Exactly solvable pieces for the spin-3/2 Heisenberg model on the J₁–J₂–J₃ square lattice, J = (1, 1/3, 1)

Spins 3/2 sit on the infinite J₁–J₂–J₃ square lattice. Its 2D cell has one site (A), and A(1,0) is A shifted by (1,0) cells. Each cell's six bonds form three symmetry classes:
class 1, J₁ = 1: A–A(1,0), A–A(0,1) (first neighbours, making a connected net)
class 2, J₂ = 1/3: A–A(1,1), A–A(1,−1) (second neighbours, making separate nets)
class 3, J₃ = 1: A–A(2,0), A–A(0,2) (third neighbours, making separate nets)
H = Σ J Sᵢ·Sⱼ counts each bond once, with ħ = 1. Bound the ground-state energy per site, e.

Decimal bounds are rounded outwards (lower ones down, upper ones up). Gaps and percentages come from the printed numbers.

Let cₖ be the mean of ⟨S·S⟩ over class k. The classes have 2, 2 and 2 bonds per site, so e = 2c₁ + (2/3)c₂ + 2c₃. An operator inequality on a small piece, averaged over its symmetry copies, constrains c₁, c₂ and c₃ in any state. Minimizing e under such constraints gives a lower bound. A piece's sites are numbered as listed, and a sum of spins shares its letter with its quantum number.

Single bonds allow −15/4 ≤ c₁, c₂, c₃ ≤ 9/4, so e ≥ −35/2, with the optimum c = (−15/4, −15/4, −15/4).

Stars.
(a) On the eight-arm star {A, A(1,0), A(−1,0), A(0,1), A(0,−1), A(2,0), A(−2,0), A(0,2), A(0,−2)}, K = S₂+…+S₉ and T = S₁+K give S₁·K = (1/2)T(T+1) − (1/2)K(K+1) − 15/8, with minimum −39/2 at (K, T) = (12, 21/2) (next −18 at (11, 19/2), then −33/2 at (10, 17/2)). Its bonds 1–2, 1–3, 1–4, 1–5 (class 1) and 1–6, 1–7, 1–8, 1–9 (class 3) give 4c₁ + 4c₃ ≥ −39/2, which the last optimum's −30 violates.
(b) On the twelve-arm star {A, A(1,0), A(−1,0), A(0,1), A(0,−1), A(2,0), A(−2,0), A(1,1), A(1,−1), A(−1,1), A(−1,−1), A(0,2), A(0,−2)}, K = S₂+…+S₁₃ and T = S₁+K give S₁·K = (1/2)T(T+1) − (1/2)K(K+1) − 15/8, with minimum −57/2 at (K, T) = (18, 33/2) (next −27 at (17, 31/2), then −51/2 at (16, 29/2)). Its four class-1, four class-2 and four class-3 bonds give 4c₁ + 4c₂ + 4c₃ ≥ −57/2, which the last optimum's −45 violates.
By (a) and (b), e = (1/3)(4c₁ + 4c₃) + (1/6)(4c₁ + 4c₂ + 4c₃) ≥ −13/2 − 19/4 = −45/4, now at c = (−9/4, −9/4, −21/8).

Simplices.
(c) On the triangle {A, A(1,0), A(−1,0)}, T = S₁+S₂+S₃ gives S₁·S₂ + S₁·S₃ + S₂·S₃ = (1/2)T(T+1) − 45/8, with minimum −21/4 at T = 1/2 (next −15/4 at 3/2, then −5/4 at 5/2). Its bonds 1–2, 1–3 (class 1) and 2–3 (class 3) give 2c₁ + c₃ ≥ −21/4, which the last optimum's −57/8 violates.
(d) On the 5-site simplex {A, A(1,0), A(−1,0), A(0,1), A(0,−1)}, T = S₁+…+S₅ gives (the sum of all pairs' products among S₁, S₂, S₃, S₄, S₅) = (1/2)T(T+1) − 75/8, with minimum −9 at T = 1/2 (next −15/2 at 3/2, then −5 at 5/2). Its bonds 1–2, 1–3, 1–4, 1–5 (class 1), 2–4, 2–5, 3–4, 3–5 (class 2) and 2–3, 4–5 (class 3) give 4c₁ + 4c₂ + 2c₃ ≥ −9, which the last optimum's −93/4 violates.
The new optimum also rests on a piece of an earlier kind.
(e) On the four-arm star {A, A(2,0), A(−2,0), A(0,2), A(0,−2)}, K = S₂+S₃+S₄+S₅ and T = S₁+K give S₁·K = (1/2)T(T+1) − (1/2)K(K+1) − 15/8, with minimum −21/2 at (K, T) = (6, 9/2) (next −9 at (5, 7/2), then −15/2 at (4, 5/2)). Its four bonds of class 3 give 4c₃ ≥ −21/2, which the last optimum's −21/2 just meets.
By (e), (c) and (d), e = (1/4)(4c₃) + (2/3)(2c₁ + c₃) + (1/6)(4c₁ + 4c₂ + 2c₃) ≥ −21/8 − 7/2 − 3/2 = −61/8, now at c = (−21/16, 3/8, −21/8).

Complete multipartite pieces gain nothing, as c = (−21/16, 3/8, −21/8) still satisfies all 23 inequalities kept for these pieces, which aren't listed here.

Pieces with weighted inner bonds.
(f) On the four-triangle windmill {A, A(1,0), A(2,0), A(−1,0), A(−2,0), A(0,1), A(0,2), A(0,−1), A(0,−2)}, K = S₂+S₃, L = S₄+S₅, M = S₆+S₇, N = S₈+S₉, P = K+L+M+N and T = S₁+P give 2S₁·P + S₈·S₉ + S₆·S₇ + S₄·S₅ + S₂·S₃ = T(T+1) − P(P+1) + (1/2)N(N+1) + (1/2)M(M+1) + (1/2)L(L+1) + (1/2)K(K+1) − 75/4, with minimum −30 at (K, L, M, N, P, T) = (2, 2, 2, 2, 8, 13/2), (2, 2, 2, 3, 9, 15/2), (2, 2, 3, 3, 10, 17/2), (2, 3, 3, 3, 11, 19/2) and (3, 3, 3, 3, 12, 21/2) (next −29), up to swapping like groups of sites. Its eight class-1 and four class-3 bonds, counted with their weights, give 12c₁ + 8c₃ ≥ −30, which the last optimum's −147/4 violates.
By (e), (d) and (f), e = (7/36)(4c₃) + (1/6)(4c₁ + 4c₂ + 2c₃) + (1/9)(12c₁ + 8c₃) ≥ −49/24 − 3/2 − 10/3 = −55/8, now at c = (−3/4, −3/16, −21/8).

Trial states give upper bounds.
Point the spins in a plane, and turn them by 105° and 105° per cell along the two axes. Then c₁ = (9/4)cos 105°, c₂ = (9/8)cos 0° + (9/8)cos 150° and c₃ = (9/4)cos 150°, so e ≤ −4.9613.

Each row keeps the pieces above it, except in the last column. Gaps run from the exact fractions above to the −4.9613 of the coplanar state, relative to its magnitude.
pieces added | inequalities kept for these pieces (the strongest for each left side) | e ≥ | gap | e ≥ from these and single bonds
single bonds | 6 | −17.5000 | 253% | −17.5000
stars | 22 | −11.2500 | 127% | −11.2500
simplices | 5 | −7.6250 | 54% | −8.7500
complete multipartite pieces | 23 | −7.6250 | 54% | −9.8572
pieces with weighted inner bonds | 1643 | −6.8750 | 39% | −6.9589
The last column also rests on:
  4c₃ ≥ −12, from equal weights on the square {A, A(2,2), A(2,0), A(0,2)} (opposite corners first)
  7c₁ + 4c₂ + 2c₃ ≥ −63/4, from equal weights on the complete multipartite graph of 1 + 1 + 2 + 2 sites {A, A(0,1), A(1,0), A(−1,1), A(−1,0), A(1,1)}
  8c₁ + 20c₂ + 10c₃ ≥ −75/2, from weights 5 (2–3, 2–4, 2–5, 3–4, 3–5, 4–5) and 2 (1–2, 1–3, 1–4, 1–5) on the 5-site simplex {A, A(1,0), A(−1,0), A(0,1), A(0,−1)}
  16c₁ + 22c₃ ≥ −141/2, from weights 4 (1–2, 1–3, 1–4, 1–5, 1–6, 1–7, 1–8, 1–9) and 3 (6–7, 8–9) on the 9-site piece {A, A(2,0), A(−2,0), A(0,2), A(0,−2), A(1,0), A(−1,0), A(0,1), A(0,−1)}
  for simplices, e = c₃ + (2/3)(2c₁ + c₃) + (1/6)(4c₁ + 4c₂ + 2c₃) ≥ −15/4 − 7/2 − 3/2 = −35/4
  for complete multipartite pieces, e = (10/21)(−c₂) + (5/14)(4c₃) + (2/7)(7c₁ + 4c₂ + 2c₃) ≥ −15/14 − 30/7 − 9/2 = −69/7
  for pieces with weighted inner bonds, e = (1/30)(8c₁ + 20c₂ + 10c₃) + (43/510)(12c₁ + 8c₃) + (23/510)(16c₁ + 22c₃) ≥ −5/4 − 43/17 − 1081/340 = −1183/170
Of the inequalities kept in all rows together, 1683 aren't printed above, as no bound in the table needs them.

So −6.8750 ≤ e ≤ −4.9613. The coplanar state, with c ≈ (−0.5823, 0.1507, −1.9486), leaves slack 2.7056 in (e), 3.3764 in (d) and 7.4236 in (f). Multiplied by 7/36, 1/6 and 1/9, that is 27.5%, 29.4% and 43.1% of the gap of 1.9137. With e ≤ −4.9613, single bonds and the lettered inequalities force −2.391 ≤ c₁ ≤ 0.686; c₂ ≥ −1.623; −2.625 ≤ c₃ ≤ −0.164.

Varying J₂ alone also uses:
  8c₁ + 20c₂ + 10c₃ ≥ −75/2, as above
The bound is then a broken line:
J₂ | optimal c | e ≥
0 to 1 | (−3/4, −3/16, −21/8) | −27/4 − (3/8)J₂
1 to 2 | (−5/8, −5/16, −21/8) | −13/2 − (5/8)J₂